4 to 26 fermions held together by springs and a Gaussian core in two dimensions

N identical fermions move in the two-dimensional continuum at zero total momentum, with H = Σpᵢ²/2m + Σv(rᵢⱼ) over all pairs and v(r) = r² + 8 exp(−(r/0.5)²). Units are ħ = m = 1. They have two spin states. Bound the bottom E of the spectrum when these hold 2 + 2, 5 + 1, 7 + 2 or 15 + 11 particles.

Bounds are rounded outwards (lower ones down, upper ones up). Gaps come from the printed numbers.

Pairs. At zero total momentum H is the sum over pairs of ap² + v with a = 2/N (Hall–Post), so an even pair is above that operator's lowest even level, and an odd pair above its lowest odd one. Even pairs outnumber odd ones by at most Σ(column − row) over the Young diagram whose columns are the spin populations.
Stars. H is also half the sum, over each choice of a central particle, of the others moving independently around it in ap² + v with a = 1/(N − 1) (Lévy-Leblond). They must fill its levels by Pauli's rule. Let Fₙ be the sum of the lowest n states; labels such as 1p count the levels within a partial wave. A spin state with n particles then contributes [(N − n)Fₙ + nFₙ₋₁]/2.
Upper bounds come from determinants of oscillator orbitals, the lowest being exp(−r²/2s), filled in the order x, y, xx, xy, …. With Q quanta, their internal kinetic energy is (Q + (N − 1))/2s, and their potential energy is a sum of Talmi integrals Iₖ, the means of v in the densities r²ᵏ exp(−r²/2s). As v is convex in r², any tangent α + λr² lies below it, and that solvable problem bounds E from the same side (envelope theory).

N = 2 + 2. At a = 1/2 the even and odd levels are at least 2.602 and 3.220. The diagram gives 0, so at least 3 of the 6 pairs are odd, and E ≥ 3 × 2.602 + 3 × 3.220 ≥ 17.46. At a = 1/3 the lowest states are at or above 2.378 (1s) and 2.786 (1p ×2), so E ≥ 2 F₂ + 2 F₁ = 2 × 5.164 + 2 × 2.378 ≥ 15.08. The determinant has Q = 2 and ⟨H⟩ = 2.5/s + (11/4)I₀ + (5/2)I₁ + (3/4)I₂. At s = 0.498, I₀, I₁, … ≈ 2.601, 2.314, 3.053, so ⟨H⟩ ≈ 5.02 + 15.23 and E ≤ 20.25. The tangent at r = 1.14 has α ≈ 0.2740 and λ ≈ 0.8232, so E ≥ 6α + 5√(8λ) ≥ 14.47.

N = 5 + 1. At a = 1/3 the even and odd levels are at least 2.378 and 2.786. The diagram gives −9, so at least 12 of the 15 pairs are odd, and E ≥ 3 × 2.378 + 12 × 2.786 ≥ 40.56. At a = 1/5 the lowest states are at or above 2.135 (1s), 2.374 (1p ×2) and 2.940 (1d ×2), so E ≥ 0.5 F₅ + 2.5 F₄ + 2.5 F₁ = 0.5 × 12.763 + 2.5 × 9.823 + 2.5 × 2.135 ≥ 36.27. The determinant has Q = 6 and ⟨H⟩ = 5.5/s + (21/8)I₀ + (93/8)I₁ − (33/8)I₂ + (39/8)I₃. At s = 0.389, I₀, I₁, … ≈ 2.724, 2.029, 2.449, 3.140, so ⟨H⟩ ≈ 14.139 + 35.943 and E ≤ 50.09. The tangent at r = 1.17 has α ≈ 0.2169 and λ ≈ 0.8660, so E ≥ 15α + 11√(12λ) ≥ 38.71.

N = 7 + 2. At a = 2/9 the even and odd levels are at least 2.182 and 2.448. The diagram gives −20, so at least 28 of the 36 pairs are odd, and E ≥ 8 × 2.182 + 28 × 2.448 ≥ 86.00. At a = 1/8 the lowest states are at or above 1.947 (1s), 2.092 (1p ×2), 2.470 (1d ×2) and 2.998 (1f ×2), so E ≥ F₇ + 3.5 F₆ + 3.5 F₂ + F₁ = 1 × 17.067 + 3.5 × 14.069 + 3.5 × 4.039 + 1 × 1.947 ≥ 82.39. The determinant has Q = 12 and ⟨H⟩ = 10/s + (197/32)I₀ + (425/16)I₁ − (69/4)I₂ + (423/16)I₃ − (389/32)I₄ + (25/4)I₅. At s = 0.332, I₀, I₁, … ≈ 2.85218, 1.92652, 2.15571, 2.70078, 3.33225, 3.98735, so ⟨H⟩ ≈ 30.120 + 87.361 and E ≤ 117.49. The tangent at r = 1.14 has α ≈ 0.2740 and λ ≈ 0.8232, so E ≥ 36α + 20√(18λ) ≥ 86.85.

N = 15 + 11. At a = 1/13 the even and odd levels are at least 1.783 and 1.871. The diagram gives −149, so at least 237 of the 325 pairs are odd, and E ≥ 88 × 1.783 + 237 × 1.871 ≥ 600.3. At a = 1/25 the lowest states are at or above 1.609 (1s), 1.654 (1p ×2), 1.785 (1d ×2), 1.989 (1f ×2), 2.252 (1g ×2), 2.533 (2s), 2.559 (1h ×2), 2.578 (2p ×2) and 2.706 (2d ×2), so E ≥ 5.5 F₁₅ + 7.5 F₁₄ + 7.5 F₁₁ + 5.5 F₁₀ = 5.5 × 32.482 + 7.5 × 29.776 + 7.5 × 22.061 + 5.5 × 19.502 ≥ 674.6. The determinant has Q = 64 and ⟨H⟩ = 44.5/s + ⟨V⟩. At s = 0.216, ⟨H⟩ ≈ 206.02 + 792.63 and E ≤ 998.7. The tangent at r = 1.08 has α ≈ 0.4267 and λ ≈ 0.6988, so E ≥ 325α + 89√(52λ) ≥ 675.1.

Summary. The first bound puts every pair in the even level. The gap is between the best lower bound and the upper one, relative to the trial state's kinetic energy.
N | no Pauli rule | parity | stars | envelope | upper bound | gap
2 + 2 | 15.61 | 17.46 | 15.08 | 14.47 | 20.25 | 56% (parity)
5 + 1 | 35.67 | 40.56 | 36.27 | 38.71 | 50.09 | 67% (parity)
7 + 2 | 78.55 | 86.00 | 82.39 | 86.85 | 117.49 | 102% (envelope)
15 + 11 | 579.4 | 600.3 | 674.6 | 675.1 | 998.7 | 157% (envelope)